A stack of three layers of electrons and holes

Fermions with the Coulomb interaction fill parallel planes, each with density 1/(πr_s²) and a neutralizing background in that plane, with no tunnelling. In Hartree units, we bound the ground-state energy per particle, ε, for d = 5, 10 and 20.

Layer | Height z | Charge | r_s | Flavours | Principal masses
1 | 0 | −1 | 20 | 1 | 1, 4
2 | d | 1 | 8 | 2 | 1
3 | 2d | 1 | 10 | 2 | 0.5

Bounds on ε are rounded outwards (lower ones down, upper ones up). Gaps and the trial's gain come from the printed numbers.

A layer with ν flavours has kinetic energy at least t = 1/(ν m r_s²), and its Fermi sea has the exchange energy −8/(3π√ν r_s), with m the masses' geometric mean and exchange reduced by the ellipse. From above, each layer is independently a sea, a polarized sea or a crystal (a polarized determinant of Gaussians on a triangular lattice). Let x be its share of the particles.

Layer | Share x | t | Exchange | Best state | Kinetic | Potential
1 | 4/45 | 0.001250 | −0.0412 | crystal | 0.00433 | −0.05139
2 | 25/45 | 0.007812 | −0.0750 | crystal | 0.02243 | −0.11791
3 | 16/45 | 0.010000 | −0.0600 | crystal | 0.02519 | −0.09167
So Σxt = 0.008007 and ε ≤ −0.0808.

From below (Onsager, Lieb–Narnhofer), smear each charge of layer i, and its background, over a ball of radius Rᵢ, and let zᵢⱼ be the layers' distances. By Newton's theorem that can only lower repulsion, and leaves attraction alone if Rᵢ + Rⱼ ≤ zᵢⱼ. The smeared energy is positive, once the self-energies 3x/(5R) are added. A sheet's potential is −2πn|z|, so unsmearing the backgrounds costs xᵢ⟨|zᵢⱼ + h − h′| − zᵢⱼ⟩/r_s,j² for each ordered pair of layers, h and h′ being heights in their balls. Within a layer that's 18xR/(35r_s²). For hollow shells 3/5 and 18/35 become 1/2 and 2/3.

d = 5 | 1 | 2 | 3
R | 1.54 | 3.46 | 7.91
R/r_s | 0.077 | 0.43 | 0.79
self-energy | 0.034632 | 0.096339 | 0.026970
own background | 0.000176 | 0.015446 | 0.014464
Opposite charges about touch for 1–2 (1.54 + 3.46 ≤ 5). The overlap 2–3 (3.46 + 7.91 > 5) costs 0.003467. So ε ≥ 0.008007 − 0.157941 − 0.030086 − 0.003467, which certifies −0.1835.

d = 10 | 1 | 2 | 3
R | 3.7 | 6.3 | 9.8
R/r_s | 0.19 | 0.79 | 0.98
self-energy | 0.014414 | 0.052910 | 0.021769
own background | 0.000423 | 0.028125 | 0.017920
Opposite charges about touch for 1–2 (3.7 + 6.3 ≤ 10). The overlap 2–3 (6.3 + 9.8 > 10) costs 0.000692. So ε ≥ 0.008007 − 0.089093 − 0.046468 − 0.000692, which certifies −0.1283.

d = 20 | 1 | 2 | 3
R | 11.6 | 8.4 | 10.8
R/r_s | 0.58 | 1.1 | 1.1
self-energy | 0.004598 | 0.039683 | 0.019753
own background | 0.001326 | 0.037500 | 0.019749
Opposite charges about touch for 1–2 (11.6 + 8.4 ≤ 20). No two layers' balls overlap. So ε ≥ 0.008007 − 0.064034 − 0.058575, which certifies −0.1147.

ε ≥ | d = 5 | d = 10 | d = 20
equal shells | −0.2128 (R = 2.5) | −0.1336 (R = 5) | −0.1209 (R = 7.8)
unequal shells | −0.1691 | −0.1269 | −0.1186
unequal balls | −0.1835 | −0.1283 | −0.1147
best gap/0.0888, the trial's gain over Σxt | 99.4% | 52% | 38%